The transverse-field Ising model on a 10-site fragment of the simple cubic lattice, at Γ = 4

With Pauli matrices on 10 sites, H = C − Γ Σ Xᵢ and C = Σ J ZᵢZⱼ over 12 bonds:
J = −1 on 1–2, 2–3, 2–5, 3–4, 3–6, 5–6, 5–7, 5–9, 6–8, 6–10, 7–8, 9–10
Bound the lowest energy E₀.

Bounds are rounded outwards (lower ones down, upper ones up), and the values g(b) are rounded down before they are summed. Errors come from the printed bounds.

C is least, −12, in 2 configurations, such as all up. So −12 − 10×4 = −52 ≤ E₀ ≤ −40, the energy with every X = 1. Give each site half of its bonds' energy, of size at most ½Σ|J|. Xᵢ anticommutes with that, so E₀ ≥ −2×√(4² + 0.5²) − 4×√(4² + 1²) − 2×√(4² + 1.5²) − 2×√(4² + 2²) ≥ −42.043.

No off-diagonal element is positive, so E₀ ≥ min Hψ/ψ over configurations, for any ψ > 0 (Barta). Take ψ = r^(C/2) with r = 0.885. If flipping site i raises C by 2bᵢ, then Hψ/ψ = Σ g(bᵢ) with g(b) = −b/2 − 4×0.885ᵇ, which is at least −4.454 at b = 4, −4.273 at 3, −4.133 at 2, −4.04 at 1, −4 at 0, −4.02 at −1, −4.108 at −2, −4.271 at −3, −4.521 at −4. The worst configuration at each value of C:
C | configurations | down spins of the worst | Hψ/ψ
−12 | 2 | {} | 2g(4) + 2g(3) + 4g(2) + 2g(1) ≥ −42.066
−10 | 4 | {1} | 2g(4) + g(3) + 4g(2) + 2g(1) + g(−1) ≥ −41.813
−8 | 20 | {7} | g(4) + 2g(3) + 3g(2) + 2g(1) + g(0) + g(−2) ≥ −41.587
−6 | 36 | {2} | g(4) + 5g(2) + 2g(1) + g(−1) + g(−3) ≥ −41.49
−4 | 126 | {1,3} | g(4) + 5g(2) + 3g(−1) + g(−3) ≥ −41.45
−2 | 216 | {1,5} | g(3) + 3g(2) + g(1) + 2g(0) + 2g(−1) + g(−4) ≥ −41.273
0 | 216 | {6,7} | g(3) + g(2) + 3g(1) + 2g(0) + 2g(−2) + g(−4) ≥ −41.263
2 | 216 | {4,6,7} | g(3) + g(2) + g(1) + 2g(0) + 2g(−1) + 2g(−2) + g(−4) ≥ −41.223
4 | 126 | {6,7,9} | g(3) + 3g(1) + 5g(−2) + g(−4) ≥ −41.454
6 | 36 | {4,6,7,9} | g(3) + g(1) + 2g(−1) + 5g(−2) + g(−4) ≥ −41.414
8 | 20 | {1,2,6,7,9} | 2g(1) + 2g(−1) + 4g(−2) + 2g(−4) ≥ −41.594
10 | 4 | {2,6,7,9} | g(1) + 2g(−1) + 4g(−2) + g(−3) + 2g(−4) ≥ −41.825
12 | 2 | {2,4,6,7,9} | 2g(−1) + 4g(−2) + 2g(−3) + 2g(−4) ≥ −42.056
So Barta's bound is E₀ ≥ −42.066.

The eigenvector certifies −40.77423 ≤ E₀ ≤ −40.77422. It has mean X ≈ 0.98, and weight ≈ 0.0097 on the 2 minima of C. Optimized Barta and Rayleigh bounds, with sizes counted after symmetry, and errors from that upper end relative to the 0.77422 that it gains below −40:
  log ψ ∝ C (1 parameter): −42.060 (166%) and −40.7647 (1.2%)
  a weight per bond (6 parameters): −41.956 (153%) and −40.7649 (1.2%)
  + ZᵢZⱼ at distance 2 (12 parameters): −40.946 (22%) and −40.77391 (0.040%)
  + all ZᵢZⱼ (18 parameters): −40.826 (6.7%) and −40.77418 (<0.01%)
  + any function of each bᵢ (21 parameters): −40.790 (2.0%) and −40.77421 (<0.01%)
Minimizing ⟨H⟩ subject only to ⟨O†O⟩ ≥ 0 needs no enumeration. It gives −40.788 (1.8%; 58 moments) with O spanned by 1 and single Paulis, −40.788 (1.8%; 103 moments) with bond ZZ too and −40.77435 (0.017%; 493 moments, 0.3 s) with all bond strings.

The two simple lower bounds at other fields, each retuned:
Γ | anticommutation ≥ | r | Barta ≥ | E₀ ≤
0.25 | −12.32 | 0.45 | −12.50 | −12.16
1 | −15.98 | 0.673 | −16.18 | −14.50
3 | −32.66 | 0.852 | −32.70 | −31.06
10 | −100.85 | 0.9514 | −100.85 | −100.30